Spectral gap of wires joined as a pentagonal prism

The wires are CH, DI, EJ, FG of length 1; AE, BC, DE of length 2; AB, AF, BG, CD, FJ, GH, HI, IJ of length 3. The Hamiltonian is −d²/dx², with ψ continuous and outgoing slopes that add up to zero at each vertex, so λ₁ = 0. Bound the gap λ₂. Does an extra wire raise it or lower it?

Bounds are rounded outwards (lower ones down, upper ones up). Percentages and ratios come from the printed bounds.

No single cut disconnects the graph, so rearrangement compares it with a ring of the same length 34: λ₂ ≥ π²/289 ≥ 0.0341.

From above, take ψ linear on each wire, with A = −6, B = −8, C = 1, D = 10, E = 4, F = −7, G = −8, H = 2, I = 11, J = 5.

wire | ℓ | ∫ψ′² | ∫ψ | ∫ψ²
AB | 3 | 4/3 | −21 | 148
AE | 2 | 50 | −2 | 56/3
AF | 3 | 1/3 | −39/2 | 127
BC | 2 | 81/2 | −7 | 38
BG | 3 | 0 | −24 | 192
CD | 3 | 27 | 33/2 | 111
CH | 1 | 1 | 3/2 | 7/3
DE | 2 | 18 | 14 | 104
DI | 1 | 1 | 21/2 | 331/3
EJ | 1 | 1 | 9/2 | 61/3
FG | 1 | 1 | −15/2 | 169/3
FJ | 3 | 48 | −3 | 39
GH | 3 | 100/3 | −9 | 52
HI | 3 | 27 | 39/2 | 147
IJ | 3 | 12 | 24 | 201
all | 34 | 523/2 | −5/2 | 1367

With its mean removed, λ₂ ≤ (523/2)/(1367 − (−5/2)²/34) = 35564/185887 ≤ 0.1914.

On all such functions, ∫ψ′² − 0.18∫ψ² has the diagonal (0.6867, 0.6867, 1.473, 1.473, 1.7, 1.247, 1.247, 1.247, 1.247, 1.247) and the off-diagonals −1.03 for ℓ = 1, −0.56 for ℓ = 2 and −0.4233 for ℓ = 3. Of its pivots 0.687, 0.426, 0.737, 1.23, 0.135, −5.36, 5.09, 0.927, 0.192, 0.286, one is negative, so these functions' gap exceeds 0.18. The rest of a general ψ vanishes at the vertices, adds its energy without a cross term, and costs at least π²/9. By Cauchy–Schwarz, 1/λ₂ ≤ 1/0.18 + 9/π², so λ₂ ≥ 0.1546. Dividing the wires into equal elements, the same two arguments give:

length | nodes | lower | upper | width/upper | time
1 | 29 | 0.1712 | 0.1743 | 1.8% | 2 ms
1/2 | 63 | 0.17164 | 0.17240 | 0.44% | 3 ms
1/4 | 131 | 0.17174 | 0.17194 | 0.12% | 10 ms
1/8 | 267 | 0.171772 | 0.171820 | 0.028% | 60 ms

On a wire of length ℓ, a solution of energy k² is fixed by its end values, which allows an exact count. The number of levels below k² is Σ⌊kℓ/π⌋ plus the number of negative Gaussian pivots of the vertex matrix with diagonal Σ cot kℓ and off-diagonals −1/sin kℓ.

Here every kℓ is below π, so only the pivots count.

k | pivots, A to J | count
0.41446 | 1.60, 0.897, 1.48, 2.77, −1.14, 9.71, 7.55, 1.99, 0.171, 0.00063 | 1
0.41447 | 1.60, 0.897, 1.48, 2.77, −1.15, 9.70, 7.55, 1.99, 0.171, −0.00087 | 2

The count alone gives 0.1717770 ≤ λ₂ ≤ 0.1717854, and its lower bound is 5.0 times the first one.

An extra wire adds both a connection and some length. The same count is repeated for four of the 45 pairs of vertices, starting where the trial ψ differs most.

added | ℓ | trial ψ at its vertices | new λ₂ ≥ | new λ₂ ≤ | change of midpoint
BI | 1 | −8, 11 | 0.19463 | 0.19464 | +13%
BI | 3 | −8, 11 | 0.18833 | 0.18834 | +9.6%
BI | 8 | −8, 11 | 0.12874 | 0.12875 | −25%
FJ | 1 | −7, 5 | 0.18761 | 0.18762 | +9.2%
FJ | 3 | −7, 5 | 0.17501 | 0.17502 | +1.9%
FJ | 8 | −7, 5 | 0.11155 | 0.11156 | −35%
AH | 1 | −6, 2 | 0.17611 | 0.17612 | +2.5%
AH | 3 | −6, 2 | 0.17404 | 0.17405 | +1.3%
AH | 8 | −6, 2 | 0.13270 | 0.13271 | −23%
AG | 1 | −6, −8 | 0.16677 | 0.16678 | −2.9%
AG | 3 | −6, −8 | 0.15549 | 0.15550 | −9.5%
AG | 8 | −6, −8 | 0.10754 | 0.10755 | −37%

Among these, the largest rise is 13%, for BI of length 1, and the largest fall is 37%, for AG of length 8.